A one-dimensional cluster A₅B with contact forces

The real line holds five bosons A of mass 1 and a fixed centre B. H = Σpᵢ²/2mᵢ + Σgᵢⱼδ(xᵢ − xⱼ) over 15 pairs (ħ = 1), where g(AA) = −1 and g(AB) = −4. Is A₅B stable, and where is the bottom E of its spectrum?

Decimal bounds, including those on the margin of stability, are rounded outwards (lower ones down, upper ones up). Percentages come from the printed bounds.

A pair of reduced mass μ has the cusp exp(−κ|x|), with κ = −μg: κ(AA) = 1 × 1/2 = 1/2 and κ(AB) = 4 × 1 = 4. So A₂ is bound at −½ × 1/2 × 1 = −1/4 and AB is bound at −½ × 4 × 4 = −8.

Share each particle's kinetic energy equally among its attractive pairs (five for A), which then have reduced masses μ(AA) = 5/2 and μ(AB) = 5. That gives E ≥ −Σμg²/2 = −425/2 = −212.5000.

Barta: E is at least the least Hψ/ψ of any positive ψ. The product ψ of the 15 cusps cancels every δ, and decays in each gap at the rate a = Σκ of the pairs spanning it. With vᵢ = −∂ᵢ ln ψ/mᵢ, the three orderings up to reflection have
ordering | a | v | Hψ/ψ = −Σ½mv² | probability
AAAAAB | 6, 11, 15, 18, 20 | −6, −5, −4, −3, −2, 0 | −18 − 25/2 − 8 − 9/2 − 2 = −45 | 33/323
AAAABA | 6, 11, 15, 18, 6 | −6, −5, −4, −3, 0, 6 | −18 − 25/2 − 8 − 9/2 − 18 = −61 | 110/323
AAABAA | 6, 11, 15, 11, 6 | −6, −5, −4, 0, 5, 6 | −18 − 25/2 − 8 − 25/2 − 18 = −69 | 180/323
The least value, in AAABAA, proves E ≥ −69. The probabilities go as 1/Πa, and averaging gives E ≤ −1085/17 ≤ −63.8235.

The v need not be a gradient. Squaring ∂ᵢ + mᵢvᵢ proves E ≥ −max Σ½mv² whenever the separation speeds of two neighbours, before and after their exchange, add up to at least −2g: 2 for AA and 8 for AB. The centre B keeps v = 0. The optimum rounds to this, with v reversed and negated in mirror images.
ordering | v | Σ½mv²
AAAAAB | −6.87, −5.87, −4.87, −3.87, −2.87, 0 | 64.29225
AAAABA | −6.44, −5.44, −4.44, −3.44, 0, 5.13 | 64.46565
AAABAA | −6, −5, −4, 0, 4.56, 5.56 | 64.3536
In AAABAA, for instance, AA has 2 × 1 = 2, AB has 4 + 4 = 8 with AABAAA and BA has 4.56 + 3.44 = 8 with AAAABA. Hence E ≥ −64.46565.

For an upper bound, let the rate in a gap depend freely on the two groups that it separates: a = 5.8 for A–A₄B, 21.5 for B–A₅, 10.8 for A₂–A₃B, 18.6 for AB–A₄ and 15 for A₃–A₂B.
ordering | probability | v | Σ½mv² | contacts Σga
AAAAAB | 0.0902 | −5.8, −5, −4.2, −3.6, −2.9, 0 | 48.83 | −5.8 − 10.8 − 15 − 18.6 − 86 = −136.2
AAAABA | 0.3342 | −5.8, −5, −4.2, −3.6, 0, 5.8 | 61.44 | −5.8 − 10.8 − 15 − 74.4 − 23.2 = −129.2
AAABAA | 0.5756 | −5.8, −5, −4.2, 0, 5, 5.8 | 67.46 | −5.8 − 10.8 − 60 − 43.2 − 5.8 = −125.6
The unrounded entries give E ≤ −63.9911, and sums of 3, 8 and 24 such functions, which lack in–out correlation between identical particles, give −64.0046, −64.0233 and −64.0299 (1.2 s).

Against E ≤ −64.0299, relative gaps are 232% for shared kinetic energy, 7.8% for Barta and 0.55% for the unrounded v, whose bound is −64.3850 (20 ms). Uncertified, the optimum's multipliers (and the trial state) give probability 0.617 (0.579) to AAABAA, 0.316 (0.333) to AAAABA and 0.067 (0.088) to AAAAAB, while ⟨δ⟩ is 2.88 (2.81) for AA and 5.00 (4.99) for AB.

The same bound on the fragments gives thresholds of at least −46.1293 for A + A₄B, at least −31.0639 for A₂ + A₃B, at least −19.1878 for A₃ + A₂B, −21/2 for AB + A₄ and −5 for B + A₅. So A₅B is stable, by at least 17.9006, or about 28% of |E|.